Raising a lower bound a few operators at a time: 6 electrons in 5 orbitals of triazene with its N1–N2–N3–H6 dihedral at 70°

Triazene (H₃N₃, SMILES NN=N, with its heavy atoms numbered from the left), turned about its N2–N3 bond so that the dihedral N1–N2–N3–H6 is 70° (from 0°). Bond lengths in Å: N1–N2 1.32; N2–N3 1.22. We keep 6 electrons in 5 localized RHF/def2-SVP orbitals, and freeze the other 18. Filled in the mean field: 1 = σ(N1–N2), 2 = sp(N2), 3 = π(N2–N3). Empty: 4 = π*(N2–N3), 5 = σ*(N1–N2).

Let a_p and b_p remove an up and a down electron from orbital p, and E_pq = a_p†a_q + b_p†b_q. Then H = Σ h_pq E_pq + ½ Σ (pq|rs) (E_pq E_rs − δ_qr E_ps) is defined by these rounded integrals, with h_pq = h_qp and (pq|rs) = (qp|rs) = (rs|pq). Any others are set to zero. That can drop small repulsion integrals, apart from their mean field, which we add to h. With that and the rounding, this H is only a model of the active space. Energies are in millihartree.
h11 = −3642, h22 = −3193, h33 = −2601, h44 = −2621, h55 = −2459, h12 = −182, h13 = −10, h14 = −14, h15 = 381, h23 = 68, h24 = −16, h25 = 36, h34 = −391, h35 = 21, h45 = −35
(11|11) = 836, (11|22) = 520, (11|33) = 375, (11|44) = 496, (11|55) = 748, (22|22) = 784, (22|33) = 410, (22|44) = 533, (22|55) = 549, (33|33) = 559, (33|44) = 500, (33|55) = 391, (44|44) = 557, (44|55) = 515, (55|55) = 735
(12|12) = 25, (13|13) = 9, (14|14) = 20, (15|15) = 186, (23|23) = 20, (24|24) = 51, (25|25) = 37, (34|34) = 137, (35|35) = 12, (45|45) = 29
(11|12) = 14, (11|13) = −9, (11|14) = 10, (11|15) = −3, (11|23) = 6, (11|24) = 8, (11|25) = −45, (11|34) = 111, (22|12) = 31, (22|13) = 6, (22|14) = 4, (22|15) = −132, (22|23) = −3, (22|24) = 5, (22|25) = 4, (22|34) = 134, (22|35) = −16, (22|45) = −11, (33|12) = −6, (33|14) = −4, (33|15) = −73, (33|23) = −10, (33|24) = −5, (33|25) = 16, (33|34) = −58, (33|35) = 5, (33|45) = −4, (44|12) = 9, (44|14) = −2, (44|15) = −90, (44|23) = −6, (44|24) = −3, (44|34) = 45, (44|45) = −4, (55|12) = 9, (55|13) = −6, (55|14) = 7, (55|15) = −19, (55|23) = 2, (55|24) = 6, (55|25) = −30, (55|34) = 113, (55|35) = −4, (55|45) = −2
(12|15) = −16, (12|23) = 3, (12|24) = 2, (12|25) = −23, (12|34) = 11, (13|14) = 11, (13|23) = 4, (13|24) = 9, (13|34) = −5, (13|35) = −9, (13|45) = −14, (14|15) = 4, (14|23) = 8, (14|24) = 15, (14|25) = −2, (14|34) = −2, (14|35) = −11, (14|45) = −17, (15|23) = 2, (15|25) = −12, (15|34) = −40, (15|45) = 3, (23|24) = 29, (23|25) = −6, (23|34) = −4, (23|35) = −2, (23|45) = −8, (24|25) = −3, (24|34) = −5, (24|35) = −7, (24|45) = −16, (25|34) = −7, (25|35) = −2, (34|35) = −5, (34|45) = 3, (35|45) = 14

E₀ is the lowest energy of this finite-basis H for 6 electrons with total spin 0. ⟨H⟩ is linear in the moments γ_pq = ⟨E_pq⟩ and Γ(pq|rs) = ⟨E_pq E_rs⟩ − δ_qr γ_ps, the spin-free one- and two-electron reduced density matrices (RDMs). As H is real, we can take the state to be real, with γ_pq = γ_qp and Γ(pq|rs) = Γ(rs|pq) = Γ(qp|sr). Minimizing ⟨H⟩ over all values of the moments that meet a chosen set of necessary conditions is a semidefinite program, and gives a lower bound (the variational 2-RDM method, or bootstrap).

Our operators are the excitations E_pq, the triplet excitations M_pq = √6 b_p†a_q, the singlet pairs S_pq = b_q a_p + b_p a_q, the triplet pairs T_pq = √6 a_q a_p, the hole pairs S† and T†, and c_p = √2 a_p and c†. The square roots only clear fractions. Averaging a state over all directions of its spin leaves γ and Γ unchanged, so we always do so, for trial states too. Then γ and Γ determine the averages of our operators' products. Normal ordering gives
⟨S_pq†S_rs⟩ = Γ(pr|qs) + Γ(ps|qr)
⟨T_pq†T_rs⟩ = Γ(pr|qs) − Γ(ps|qr)
For holes, add 2δ_pq w_rs + 2δ_rs w_pq − δ_ps w_rq − δ_rq w_ps to each Γ(pq|rs), where w = δ − γ.

The N-representability conditions that we impose are:
- Sum rules, two for the number of electrons and one for the total spin: Σ γ_pp = 6, Σ_r Γ(pq|rr) = 5γ_pq and Σ_r Γ(pr|rq) = −γ_pq.
- Box bounds: 0 ≤ γ_pp ≤ 2, 0 ≤ Γ(pp|qq) ≤ 4, and any other γ is within ±1 and Γ within ±2.
- ⟨A†A⟩ ≥ 0 for each single operator A above.
- The square O†O has ⟨O†O⟩ ≥ 0 for every real combination O of the operators in a chosen basis, so that their moment matrix ⟨A†B⟩ is positive semidefinite. It has a block for each type of operator, and the constant 1 counts as type E. Complete blocks give the P (S, T), Q (S†, T†) and G (E, M) conditions.

This H is small enough to diagonalize, so we do that first. To make a trial state, we take the main kets of the exact lowest state, and optimize and round their amplitudes. This trial state, which we don't normalize, gives an upper bound. In its kets, pq creates the singlet pair a_p†b_q† + a_q†b_p†, and pp creates a_p†b_p†.
ψ = 200|11 22 33⟩ − 33|11 22 44⟩ − 15|22 33 55⟩ − 10|11 33 44⟩ + 6|11 22 34⟩ − 4|11 33 55⟩ + 3|11 23 44⟩ − 3|12 33 55⟩ + 3|22 44 55⟩ − 2|13 22 45⟩ + 2|15 22 34⟩ − 2|22 33 44⟩ − |11 22 45⟩ − |11 23 45⟩ − |13 22 44⟩ − |22 33 45⟩ + |33 44 55⟩
Its energy is U ≈ −11623.524, and its correlation energy, counted from its first ket, is 43. The orbitals hold 1.99, 1.99, 1.94, 0.06 and 0.01 electrons, each rounded separately. By the gap we mean U minus the lower bound, and by a gain or loss a rise or fall of the lower bound. We also solve with complete blocks beforehand, and use that bound and E₀ to judge our progress and decide when to stop.

We start from 51 operators, and add 4 by a quick search that, after each solve, takes the candidate with the highest estimated gain per operator. That gives this basis:
Complete blocks: E, M
Block S†: S22†, S33†, S44†, S55†
The bound is then −11630.65.

At each step we look for single operators or small groups that would rule out the current minimizer, and shortlist them, mainly by cheap estimates that use ψ. We try each candidate by solving again, and keep the one that raises the bound most per operator. Those that we show or work through are picked afterwards: the winner, and a sample that favours large gains and violations. Choices are made before rounding, and ties or very near ties are broken arbitrarily. Gains, losses and computed bounds follow from the rounded gaps, so a very small gain or loss shows as zero. Moments, matrix entries, weights and other diagnostics are each rounded from unrounded values, so they can disagree in the last digits, or show as zero when small. Numbers are computed in floating point unless they are called proved. Proved bounds are rounded outwards, and the windows between them come from the printed numbers, as do percentages. By the minimizer we mean the optimal moments, taken near their analytic centre if they aren't unique.

The dual solution is a certificate: it writes ⟨H⟩ as the bound plus nonnegative terms, such as weighted squares. A term's slack is its value in ψ, so the slacks add up to the gap and show where the bound, or ψ, falls short. In a tight certificate, an operator's square can therefore have a large weight only if the operator nearly annihilates ψ. A certificate's split into squares isn't unique, so squares that we quote in different places can come from different splits. If a square averages to −v at the minimizer, forcing it up to zero should raise the bound by about kv²/2, where k is its stiffness. A new operator often gains more than that, since it allows other squares too. One extra solve gives the stiffness of every square: 1/k = gᵀ(∇²Φ)⁻¹g, where g is the gradient of that average with respect to the independent moments, and Φ = −μ Σ log det is the interior-point solver's barrier, summed over the blocks and scalar inequalities, at the central path's point with μ = gap/200.

Step 1. The gap is 7.13. We try 22 candidates, and show 8.
Terms with most slack, taking at most one from each block: the square of E45 − 0.67 E13 − 0.63 E14 − 0.43 E24 + … with weight 62 has 1.6; the square of M14 + 0.8 M24 − 0.74 M35 − 0.51 M23 + … with weight 20 has 1.2.
The off-diagonal moments that lower the minimizer's energy most, relative to ψ, are Γ(15|15) = −0.179 (−0.149 in ψ; coefficient 186 in ⟨H⟩, counting every term with this moment), Γ(25|25) = −0.12 (−0.04 in ψ; coefficient 37 in ⟨H⟩) and Γ(22|34) = 0.086 (0.096 in ψ; coefficient 268 in ⟨H⟩).
add | lowest eigenvector of the enlarged matrix | eigenvalue −v | eigenvector's square in ψ | k | kv²/2 | gain
S11, S22, S55 | S55 + 0.09 S11 + 0.06 S22 | −0.010 | 0.0087 | 7500 | 0.38 | 0.52
S11† | 0.8 S11† + 0.5 S22† + 0.3 S33† + 0.1 S44† + … | −0.051 | 0.015 | 650 | 0.85 | 2.08
S12† | 0.7 S33† + 0.7 S12† + 0.1 S44† + 0.09 S22† + … | −0.038 | 0.0028 | 840 | 0.61 | 0.66
S24† | 0.8 S22† + 0.6 S24† − 0.2 S33† + 0.04 S55† + … | −0.0018 | 0.0033 | 6900 | 0.01 | 0.05
S34† | 0.7 S34† + 0.7 S22† − 0.2 S33† + 0.04 S55† + … | −0.016 | 0.0037 | 1200 | 0.15 | 0.51
T14†, T24† | 0.7 T24† + 0.7 T14† | −0.020 | 0.011 | 2700 | 0.54 | 0.59
T14†, T24†, T35† | 0.7 T24† + 0.7 T14† − 0.1 T35† | −0.023 | 0.0092 | 3100 | 0.82 | 0.83
T15†, T34† | 0.7 T15† − 0.7 T34† | −0.0040 | 0.00043 | 4100 | 0.03 | 0.05
We keep S11†, which puts a singlet pair into σ(N1–N2). To see why S11† and S55† go together, note that S11†|22 33 55⟩ = S55†|11 22 33⟩. These kets have amplitudes −15 and 200 in ψ, so they cancel in S11† + 0.075 S55†. Its square averages to 0.00066 in ψ, against 0.023 for S11† alone. The new certificate has S11† in the square of S11† + 0.54 S22† + 0.11 S55† − 0.04 S33† + …, with weight 79, and its cross terms with S11† supply 34 of the coefficient 186 of Γ(15|15) in ⟨H⟩.

Step 2. The gap is 5.05. We try 22 candidates, and show 8.
(a) The minimizer has Γ(14|24) = −0.08 (0.00 in ψ; coefficient 30 in ⟨H⟩) and Γ(13|23) = −0.009 (0.000 in ψ; coefficient 8 in ⟨H⟩). For A = S12†, B = S33† and C = S44†,
⟨A†A⟩ = 2 − γ11 − γ22 + Γ(11|22) + Γ(12|21) = 0.00
⟨A†B⟩ = 2Γ(13|23) = −0.018, ⟨B†B⟩ = 4 − 4γ33 + 2Γ(33|33) = 0.11
⟨A†C⟩ = 2Γ(14|24) = −0.15, ⟨B†C⟩ = 2Γ(34|34) = −0.64, ⟨C†C⟩ = 4 − 4γ44 + 2Γ(44|44) = 3.86
So O = A + B + 0.2C has ⟨O†O⟩ = −0.088, against 0.0058 in ψ.
Adding S12† would give the enlarged matrix the lowest eigenvalue −0.044, whose eigenvector's square has stiffness 980, which suggests a gain of 0.95. It gains 1.00.
(b) The minimizer has Γ(25|25) = −0.088 (−0.04 in ψ; coefficient 37 in ⟨H⟩), Γ(15|15) = −0.168 (−0.149 in ψ; coefficient 186 in ⟨H⟩), Γ(11|11) = 1.98, Γ(12|12) = 0.01, Γ(22|22) = 1.99 and Γ(55|55) = 0.0152. For O = S55 + 0.1 S11 + 0.04 S22,
⟨O†O⟩ = 2Γ(55|55) + 0.02Γ(11|11) + 0.0032Γ(22|22) + 0.4Γ(15|15) + 0.16Γ(25|25) + 0.016Γ(12|12) = 0.0304 + 0.0396 + 0.0064 − 0.0672 − 0.0141 + 0.0002 = −0.0047, against 0.0061 in ψ.
Adding S11, S22 and S55 would give eigenvalue −0.0056 and stiffness 12000, so we expect 0.19. They gain 0.31.
(c) The minimizer has γ44 = 0.069 (0.062 in ψ). For A = T34† and B = T24†,
⟨A†A⟩ = 6 − 3γ33 − 3γ44 + Γ(33|44) − Γ(34|43) = 0
⟨A†B⟩ = −3γ23 + Γ(23|44) − Γ(24|43) = 0.0027, ⟨B†B⟩ = 6 − 3γ22 − 3γ44 + Γ(22|44) − Γ(24|42) = 0.0022
So O = A − 0.7B has ⟨O†O⟩ = −0.0027, against 0.0029 in ψ.
Adding T24† and T34† would give eigenvalue −0.0018 and stiffness 13000, so we expect 0.02. They gain 0.05.
Gains from other candidates: S23† → 0.04; S34† → 0.33; T14† and T24† → 0.33; T14†, T24† and T35† → 0.50; T14† and T34† → 0.03.
We keep S12†, which puts a singlet pair into σ(N1–N2) and sp(N2). Since S12† puts an electron into the nearly full sp(N2), it nearly annihilates ψ, and its square averages to only 0.0009 there. The new certificate has S12† in the square of S22† + 0.69 S12† + 0.61 S33† + 0.16 S44† + …, with weight 38, and its cross terms with S12† supply 17 of the coefficient 30 of Γ(14|24) in ⟨H⟩.

Step 3. The gap is 4.05. We try 22 candidates, and show 8.
Slack in each block or other part of the certificate, leaving out any that rounds to zero: single operators 0.12, E 2.24, M 1.22, S† 0.47.
Terms with most slack: the square of E13 + 0.98 E23 − 0.95 E45 − 0.72 E35 + … with weight 31 has 0.8; the square of S22† + 0.8 S33† + 0.71 S11† + 0.36 S12† + … with weight 55 has 0.44; the square of M15 − 0.73 M55 − 0.66 M11 + 0.41 M25 + … with weight 44 has 0.32.
Off the diagonal, the energy is lowered most by Γ(15|15) = −0.165 (−0.149 in ψ; coefficient 186 in ⟨H⟩), Γ(25|25) = −0.08 (−0.04 in ψ; coefficient 37 in ⟨H⟩) and Γ(15|22) = 0.008 (0.003 in ψ; coefficient −264 in ⟨H⟩).
The minimizer has Γ(13|14) = −0.007 (0.001 in ψ; coefficient 22 in ⟨H⟩). For A = S11†, B = S34† and C = S55†,
⟨A†A⟩ = 4 − 4γ11 + 2Γ(11|11) = 0.029
⟨A†B⟩ = 2Γ(13|14) = −0.014, ⟨B†B⟩ = 2 − γ33 − γ44 + Γ(33|44) + Γ(34|43) = 0.004
⟨A†C⟩ = 2Γ(15|15) = −0.33, ⟨B†C⟩ = 2Γ(35|45) = −0.01, ⟨C†C⟩ = 4 − 4γ55 + 2Γ(55|55) = 3.97
So O = A + 0.9B + 0.1C has ⟨O†O⟩ = −0.021, against 0.0094 in ψ.
Adding S34† would give eigenvalue −0.021 and stiffness 360, so we expect 0.08. It gains 0.37.
Other candidates:
add | eigenvector | −v | in ψ | k | kv²/2 | gain
S11, S22, S55 | S55 + 0.08 S11 + 0.04 S22 | −0.0034 | 0.0037 | 15000 | 0.09 | 0.13
S23† | 0.7 S11† − 0.6 S23† + 0.3 S22† + 0.1 S33† + … | −0.0053 | 0.0027 | 2200 | 0.03 | 0.08
S45† | 0.6 S11† + 0.5 S33† − 0.5 S12† + 0.017 S45† + … | −0.00055 | 0.00017 | 34000 | 0.01 | 0.02
T12†, T34† | 0.9 T34† − 0.4 T12† | −0.0031 | 0.00073 | 1600 | 0.01 | 0.03
T14†, T15† | T15† + 0.2 T14† | −0.00078 | 0.0014 | 78000 | 0.02 | 0.04
T15†, T34† | 0.7 T15† − 0.7 T34† | −0.0024 | 0.00043 | 4500 | 0.01 | 0.02
T25†, T34† | T34† − 0.3 T25† | −0.0014 | 0.0014 | 16000 | 0.02 | 0.05
We keep S34†, which puts a singlet pair into π(N2–N3) and π*(N2–N3). Since S34† puts an electron into the nearly full π(N2–N3), it nearly annihilates ψ, and its square averages to only 0.0053 there. The new certificate has S34† in the square of S33† − 0.89 S34† − 0.16 S22† + 0.13 S44† + …, with weight 72, and its cross terms with S34† supply 41 of the coefficient 58 of Γ(23|24) in ⟨H⟩.

Step 4. The gap is 3.68. We try 32 candidates, and show 7.
Gains from some candidates: S11, S22 and S55 → 0.04; S15† → 0.03; S23† → 0.09; S45† → 0.02; T13† and T23† → 0.01; T15† and T24† → 0.01; T15† and T34† → 0.02.
A larger group can help where its members can't. So when progress is slow, we may also add many of a block's operators at once, and repeatedly drop those that the certificate needs least. Of the groups along the way that are small enough for one step (never over 14) and keep over 15% of the gain that the pruning starts with, we take the one that gains most per operator. Blocks that are hardly violated or lack fewer than four operators are left out. A dash means that the operators added gain too little to be worth pruning, or that pruning left no such group.
block | lowest eigenvalue if complete | missing operators | gain from all | group left by pruning | its gain | per operator
S | −0.030 | 15 | 0.51 | S11, S12, S22, S33, S44, S55 | 0.42 | 0.070
S† | −0.0085 | 8 | 0.45 | S13†, S23†, S45† | 0.22 | 0.073
T† | −0.0045 | 10 | 0.38 | T14†, T15†, T23†, T24†, T25†, T34†, T35† | 0.31 | 0.044
We keep S23†, which puts a singlet pair into sp(N2) and π(N2–N3).

Step 5. The gap is 3.59. We try 31 candidates, and show 13.
(a) The minimizer has Γ(12|33) = 0.002 (0.005 in ψ; coefficient −12 in ⟨H⟩) and Γ(14|35) = 0.024 (0.000 in ψ; coefficient −22 in ⟨H⟩). For A = S13†, B = S23† and C = S45†,
⟨A†A⟩ = 2 − γ11 − γ33 + Γ(11|33) + Γ(13|31) = 0.0050
⟨A†B⟩ = −γ12 + Γ(12|33) + Γ(13|32) = −0.0011, ⟨B†B⟩ = 2 − γ22 − γ33 + Γ(22|33) + Γ(23|32) = 0.0016
⟨A†C⟩ = Γ(14|35) + Γ(15|34) = 0.089, ⟨B†C⟩ = Γ(24|35) + Γ(25|34) = 0.035, ⟨C†C⟩ = 2 − γ44 − γ55 + Γ(44|55) + Γ(45|54) = 1.93
So O = A + B − 0.06C has ⟨O†O⟩ = −0.0035, against 0.0015 in ψ.
Adding S13† and S45† would give eigenvalue −0.0037 and stiffness 5500, so we expect 0.04. They gain 0.13, and separately they gain 0.01 and 0.03.
(b) The minimizer has Γ(13|54) = 0.0024 (0.0007 in ψ; coefficient −28 in ⟨H⟩) and γ44 = 0.066 (0.062 in ψ). For A = S15†, B = S34†, C = S22† and D = S33†,
⟨A†A⟩ = 2 − γ11 − γ55 + Γ(11|55) + Γ(15|51) = 0.0014
⟨A†B⟩ = Γ(13|54) + Γ(14|53) = 0.0016, ⟨B†B⟩ = 2 − γ33 − γ44 + Γ(33|44) + Γ(34|43) = 0.0043
⟨A†C⟩ = 2Γ(12|52) = 0.0018, ⟨B†C⟩ = 2Γ(23|24) = 0.0069, ⟨C†C⟩ = 4 − 4γ22 + 2Γ(22|22) = 0.0158
⟨A†D⟩ = 2Γ(13|53) = −0.0020, ⟨B†D⟩ = −2γ34 + 2Γ(33|34) = 0.0201, ⟨C†D⟩ = 2Γ(23|23) = 0.0372, ⟨D†D⟩ = 4 − 4γ33 + 2Γ(33|33) = 0.108
So O = A − 0.9B − 0.5C + 0.3D has ⟨O†O⟩ = −0.0031, against 0.0028 in ψ.
Adding S15† would give eigenvalue −0.0023 and stiffness 4800, so we expect 0.01. It gains 0.03.
Gains from other candidates: S11, S22 and S55 → 0.03; S11, S34 and S55 → 0.02; S13† → 0.01; S14† → 0.02; S24† → 0.04; S45† → 0.03; T12†, T15† and T34† → 0.03; T14† and T15† → 0.04; T15† and T23† → 0.01; T15† and T35† → 0.02; T23† and T34† → 0.00.
We keep S13† and S45†.

Step 6. The gap is 3.46. We try 28 candidates, and show 7.
Gains from some candidates: S11, S22 and S55 → 0.02; S11, S34 and S55 → 0.02; S15† → 0.05; S24† → 0.06; T12†, T15† and T34† → 0.02; T14† and T15† → 0.04; T34† and T35† → 0.02.
We again try pruning whole blocks.
block | lowest eigenvalue if complete | missing operators | gain from all | group left by pruning | its gain | per operator
S | −0.031 | 15 | 0.40 | S11, S12, S22, S33, S44, S55 | 0.33 | 0.055
S† | −0.0042 | 5 | 0.23 | S14†, S24† | 0.15 | 0.075
T† | −0.0039 | 10 | 0.33 | T14†, T15†, T23†, T24†, T25†, T34†, T35† | 0.27 | 0.039
We keep S14† and S24†.

Step 7. The gap is 3.31. We try 24 candidates, and show 5.
Gains from some candidates: S11, S34 and S55 → 0.01; S15† → 0.05; T12† and T34† → 0.02; T14† and T15† → 0.04; T15† and T35† → 0.03.
We again try pruning whole blocks.
block | lowest eigenvalue if complete | missing operators | gain from all | group left by pruning | its gain | per operator
S | −0.032 | 15 | 0.36 | S11, S12, S22, S33, S34, S44, S55 | 0.33 | 0.047
T† | −0.0054 | 10 | 0.23 | T14†, T15†, T23†, T24†, T25†, T34†, T35† | 0.18 | 0.026
We keep S15†, which puts a singlet pair into σ(N1–N2) and σ*(N1–N2).

Step 8. The gap is 3.26. We try 24 candidates, and show 5.
Gains from some candidates: S11, S22 and S55 → 0.03; S11, S33, S44 and S55 → 0.15; S25† → 0.01; T14† and T15† → 0.04; T15† and T23† → 0.00.
We again try pruning whole blocks.
block | lowest eigenvalue if complete | missing operators | gain from all | group left by pruning | its gain | per operator
S | −0.037 | 15 | 0.47 | S11, S12, S22, S33, S44, S55 | 0.43 | 0.072
T† | −0.0054 | 10 | 0.22 | T14†, T15†, T23†, T24†, T25†, T34†, T35† | 0.17 | 0.024
We keep S11, S12, S22, S33, S44 and S55.

Step 9. The gap is 2.825. We try 28 candidates.
Slack by part: single operators 0.19, E 1.45, M 0.71, S 0.09, S† 0.39.
Off the diagonal, the energy is lowered most by Γ(15|15) = −0.161 (−0.149 in ψ; coefficient 186 in ⟨H⟩), Γ(15|22) = 0.007 (0.003 in ψ; coefficient −264 in ⟨H⟩), Γ(25|25) = −0.059 (−0.039 in ψ; coefficient 37 in ⟨H⟩) and Γ(14|35) = 0.034 (0.000 in ψ; coefficient −22 in ⟨H⟩).
As a check, we then solve for each operator not yet in block S, with these gains: S13 → 0.008; S14 → 0.000; S15 → 0.000; S23 → 0.002; S24 → 0.001; S25 → 0.000; S34 → 0.020; S35 → 0.001; S45 → 0.008.
And for each not yet in block S†: S25† → 0.084; S35† → 0.008.
The best of these is also the best of our candidates. We keep S25†, which puts a singlet pair into sp(N2) and σ*(N1–N2).

With 16 operators added, the bound is −11626.265 and the gap is 2.741. We stop here, because little is left to gain in this way.

To judge what completing one block would gain, we can add up kv²/2 over the negative eigenvectors that it would have at the last minimizer:
block | lowest eigenvalue | Σ kv²/2 | gain
S | −0.0029 | 0.020 | 0.058
S† | −0.00087 | 0.009 | 0.023
T | 0.0007 | 0 | 0.000
T† | −0.0067 | 0.13 | 0.454
Completing every block, which gives all of P, Q and G, would leave a gap of 2.215. Adding the T1 and T2 conditions as well, ⟨O†O + OO†⟩ ≥ 0 for every cubic O, would leave 0.359.

To see which of the first 8 choices still matter, we take each out of the final basis in turn:
operators | gain when added | loss if removed now
S11† | 2.08 | 1.46
S12† | 1.00 | 0.88
S34† | 0.37 | 0.33
S23† | 0.09 | 0.191
S13†, S45† | 0.13 | 0.154
S14†, S24† | 0.15 | 0.151
S15† | 0.05 | 0.26
S11, S12, S22, S33, S44, S55 | 0.43 | 0.51

The sum-of-squares certificate for the conditions that we chose, rounded to rational numbers and verified in exact arithmetic, proves E₀ ≥ −11626.265. These are some of its main squares:
weight | operator | slack
589 | E15 − 0.09 E25 + 0.08 E51 − 0.28 + … | 0.16
152 | E11 + 0.97 E55 − 0.28 E12 − 1.63 + … | 0.34
114 | E34 − 0.18 E25 + 0.16 E43 − 0.16 E35 + … | 0.06
62 | S33† − 0.22 S25† − 0.2 S15† + 0.17 S44† + … | 0.04
52 | M15 − 0.42 M34 + 0.28 M44 + 0.12 M25 + … | 0.13
18 | M34 − 0.39 M25 − 0.29 M35 − 0.26 M21 + … | 0.05
Note that E15|22 33 55⟩ = E51|11 22 33⟩. These kets have amplitudes −15 and 200 in ψ, so they cancel in E15 + 0.075 E51. Its square averages to 0.0023 in ψ, against 0.014 for E15 alone.

With the trial state, we have proved −11626.265 ≤ E₀ ≤ −11623.523, a window of 2.742, or 6.4% of ψ's correlation energy. Our earlier diagonalization gave E₀ ≈ −11623.876, so the lower bound is off by 2.389 and the upper by 0.353.